Order of two Bloch levels at A in a hexagonal lattice with space group P622

A particle in the infinite continuum has H = −∇² + V, with

V = 0.3 C₁ − 0.6 C₂ − 0.2 C₃
C₁ = cos x + cos y + cos(x − y)
C₂ = cos z
C₃ = [cos(3x − 2y) − cos(3x − y) − cos(2x − 3y) + cos(2x + y) + cos(x − 3y) − cos(x + 2y)] sin z

The coordinates are the phases bᵢ·r of the cell's reciprocal basis, so ∇² = ∂x² + ∂x∂y + ∂y² + 1.5∂z², with energies in units of ħ²b₁²/2m. Reciprocal vectors G = (h, j, l) have integer entries, and |G|² = h² + hj + j² + 1.5l².

At Bloch vector k = (0, 0, 1/2), sector A is odd under (x, y, z) → (−x, −x + y, −z) and (−x + y, y, −z). Sector B is even under (−x, −x + y, −z) and (−x + y, y, −z). Bound their lowest levels, E_A and E_B, and Δ = E_B − E_A.

Bounds are rounded outwards (lower ones down, upper ones up). Percentages and bounds on Δ come from the printed numbers.

Term by term V ≥ −(0.3×3 + 0.6×1 + 0.2×6) = −2.7, and subdividing the cell proves V ≥ v = −1.2.

Sector A has symmetrized waves of kinetic energy 0.375, 1.375, 3.375, …, of which ten are needed.

function | kinetic energy t | mean square
f₁ = sin(z/2) | 0.375 | 1/2
f₂ = [cos x + cos y + cos(x − y)] sin(z/2) | 1.375 | 3/4
f₃ = [cos(2x − y) + cos(x − 2y) + cos(x + y)] sin(z/2) | 3.375 | 3/4
f₄ = sin(3z/2) | 3.375 | 1/2
f₅ = [cos 2x + cos 2y + cos(2x − 2y)] sin(z/2) | 4.375 | 3/4
f₆ = [cos x + cos y + cos(x − y)] sin(3z/2) | 4.375 | 3/4
f₇ = [cos(3x − 2y) − cos(3x − y) − cos(2x − 3y) + cos(2x + y) + cos(x − 3y) − cos(x + 2y)] cos(z/2) | 7.375 | 3/2
f₈ = [cos(3x − 2y) − cos(3x − y) − cos(2x − 3y) + cos(2x + y) + cos(x − 3y) − cos(x + 2y)] cos(3z/2) | 10.375 | 3/2
f₉ = [cos(4x − 3y) − cos(4x − y) − cos(3x − 4y) + cos(3x + y) + cos(x − 4y) − cos(x + 3y)] cos(z/2) | 13.375 | 3/2
f₁₀ = [cos(4x − 3y) − cos(4x − y) − cos(3x − 4y) + cos(3x + y) + cos(x − 4y) − cos(x + 3y)] cos(3z/2) | 16.375 | 3/2

C₁f₁ = f₂
C₂f₁ = −(1/2) f₁ + (1/2) f₄
C₃f₁ = (1/2) f₇ − (1/2) f₈
Vf₁ = 0.3 f₁ + 0.3 f₂ − 0.3 f₄ − 0.1 f₇ + 0.1 f₈
C₁f₂ = (3/2) f₁ + f₂ + f₃ + (1/2) f₅
C₂f₂ = −(1/2) f₂ + (1/2) f₆
C₃f₂ = −(1/4) f₇ + (1/4) f₈ + (1/4) f₉ − (1/4) f₁₀
Vf₂ = 0.45 f₁ + 0.6 f₂ + 0.3 f₃ + 0.15 f₅ − 0.3 f₆ + 0.05 f₇ − 0.05 f₈ − 0.05 f₉ + 0.05 f₁₀

So f₁ has energy θ = 0.375 + 0.3 = 0.675, and squared couplings (after normalization) w₂ = 0.3²×(3/2) = 0.135, w₄ = 0.3² = 0.09, w₇ = 0.1²×3 = 0.03 and w₈ = 0.1²×3 = 0.03. Orthogonal to f₁ and f₂, H ≥ t + v ≥ 3.375 − 1.2 = 2.175. So E = 0.511 is a lower bound if the Schur complement of H − E on f₁ and f₂ is nonnegative. Each other function lowers that by at most the product of its couplings over t + v − E, which leaves 1/2 × [[a, b], [b, c]], with
a = 0.164 − 0.09/1.664 − 0.03/5.664 − 0.03/8.664 ≥ 0.1011
c = 2.196 − 0.135/1.664 − 0.16875/2.664 − 0.0075/5.664 − 0.0075/8.664 − 0.0075/11.664 − 0.0075/14.664 ≥ 2.0481
|b| = |0.45 + 0.015/5.664 + 0.015/8.664| ≤ 0.4544
As a > 0 and ac ≥ b², E_A ≥ 0.511. From above, f₁ + u f₂ has energy (0.675 + 0.9 u + 2.9625 u²)/(1 + 1.5 u²), and u = −0.21 gives E_A ≤ 0.579.

Sector B starts at t = 0.375, 1.375, 3.375, …, of which ten are needed.

function | t | mean square
g₁ = cos(z/2) | 0.375 | 1/2
g₂ = [cos x + cos y + cos(x − y)] cos(z/2) | 1.375 | 3/4
g₃ = [cos(2x − y) + cos(x − 2y) + cos(x + y)] cos(z/2) | 3.375 | 3/4
g₄ = cos(3z/2) | 3.375 | 1/2
g₅ = [cos 2x + cos 2y + cos(2x − 2y)] cos(z/2) | 4.375 | 3/4
g₆ = [cos x + cos y + cos(x − y)] cos(3z/2) | 4.375 | 3/4
g₇ = [cos(3x − 2y) − cos(3x − y) − cos(2x − 3y) + cos(2x + y) + cos(x − 3y) − cos(x + 2y)] sin(z/2) | 7.375 | 3/2
g₈ = [cos(3x − 2y) − cos(3x − y) − cos(2x − 3y) + cos(2x + y) + cos(x − 3y) − cos(x + 2y)] sin(3z/2) | 10.375 | 3/2
g₉ = [cos(4x − 3y) − cos(4x − y) − cos(3x − 4y) + cos(3x + y) + cos(x − 4y) − cos(x + 3y)] sin(z/2) | 13.375 | 3/2
g₁₀ = [cos(4x − 3y) − cos(4x − y) − cos(3x − 4y) + cos(3x + y) + cos(x − 4y) − cos(x + 3y)] sin(3z/2) | 16.375 | 3/2

C₁g₁ = g₂
C₂g₁ = (1/2) g₁ + (1/2) g₄
C₃g₁ = (1/2) g₇ + (1/2) g₈
Vg₁ = −0.3 g₁ + 0.3 g₂ − 0.3 g₄ − 0.1 g₇ − 0.1 g₈
C₁g₂ = (3/2) g₁ + g₂ + g₃ + (1/2) g₅
C₂g₂ = (1/2) g₂ + (1/2) g₆
C₃g₂ = −(1/4) g₇ − (1/4) g₈ + (1/4) g₉ + (1/4) g₁₀
Vg₂ = 0.45 g₁ + 0.3 g₃ + 0.15 g₅ − 0.3 g₆ + 0.05 g₇ + 0.05 g₈ − 0.05 g₉ − 0.05 g₁₀

Here θ = 0.375 − 0.3 = 0.075, and w₂ = 0.3²×(3/2) = 0.135, w₄ = 0.3² = 0.09, w₇ = 0.1²×3 = 0.03 and w₈ = 0.1²×3 = 0.03. Keeping g₁ and g₂, with E = −0.074 below 3.375 − 1.2:
a = 0.149 − 0.09/2.249 − 0.03/6.249 − 0.03/9.249 ≥ 0.1009
c = 2.1735 − 0.135/2.249 − 0.16875/3.249 − 0.0075/6.249 − 0.0075/9.249 − 0.0075/12.249 − 0.0075/15.249 ≥ 2.0584
|b| = |0.45 + 0.015/6.249 + 0.015/9.249| ≤ 0.4541
As a > 0 and ac ≥ b², E_B ≥ −0.074. From above, g₁ + u g₂ has energy (0.075 + 0.9 u + 2.0625 u²)/(1 + 1.5 u²), and u = −0.21 gives E_B ≤ −0.021.

So far −0.653 ≤ Δ ≤ −0.532, which already puts B lower. Now let P project on a sector's n functions of least kinetic energy, listed above or not. Ritz's upper bound ignores the rest. Schur's lower bound keeps the couplings to them, but lowers V to −1.2 among them. Aronszajn's lowers W = V + 1.2 ≥ 0 to WP(PWP)⁻¹PW, and also bounds the second level, which Temple's inequality needs.

sector | n | Ritz (upper) | Schur | Aronszajn | Temple | (upper − best lower)/splitting | time
A | 1 | 0.68 | −0.04 | 0.04 | −1.28 | 108% | 5 ms
A | 4 | 0.547 | 0.529 | 0.530 | 0.483 | 2.9% | 5 ms
A | 10 | 0.5368 | 0.5330 | 0.5331 | 0.5141 | 0.63% | 5 ms
A | 22 | 0.533538 | 0.533451 | 0.533452 | 0.532647 | 0.015% | 7 ms
A | 50 | 0.53345796 | 0.53345704 | 0.53345705 | 0.53344002 | 0.00015% | 12 ms
B | 1 | 0.08 | −0.28 | −0.21 | −0.54 | 49% | 4 ms
B | 4 | −0.048 | −0.061 | −0.060 | −0.102 | 2.0% | 4 ms
B | 10 | −0.0545 | −0.0587 | −0.0586 | −0.0808 | 0.69% | 5 ms
B | 22 | −0.058136 | −0.058209 | −0.058208 | −0.058911 | 0.012% | 6 ms
B | 50 | −0.05820301 | −0.05820360 | −0.05820359 | −0.05821491 | 9.8×10⁻⁵% | 11 ms

Hence −0.59166155 ≤ Δ ≤ −0.59166006, and B is lower. Among all the levels at this k (uncertified), E_A is band 2 and E_B is band 1.

First-order perturbation theory gives Δ = −0.6. Second order gives 0.675 − 0.135/1 − 0.09/3 − 0.03/7 − 0.03/10 ≈ 0.5027 for A, which is provably too low, by about 5.2% of |Δ|. For B it gives 0.075 − 0.135/1 − 0.09/3 − 0.03/7 − 0.03/10 ≈ −0.0973, which is provably too low, by about 6.6% of |Δ|.

Against E_A ≈ 0.533457, at n = 10 the Ritz value, 0.536800, is 0.003343 too high and the Schur bound, 0.533055, is 0.000402 too low. The omitted part of the state has mean kinetic energy 10 and mean potential −0.2 (uncertified), where the bound assumes −1.2. Giving every omitted function the least of their kinetic energies, 9.375, makes the Schur bound 0.532507, which multiplies its error by 2.4. Using the floor −2.7 instead makes the Schur bound 0.532273, which multiplies its error by 2.9.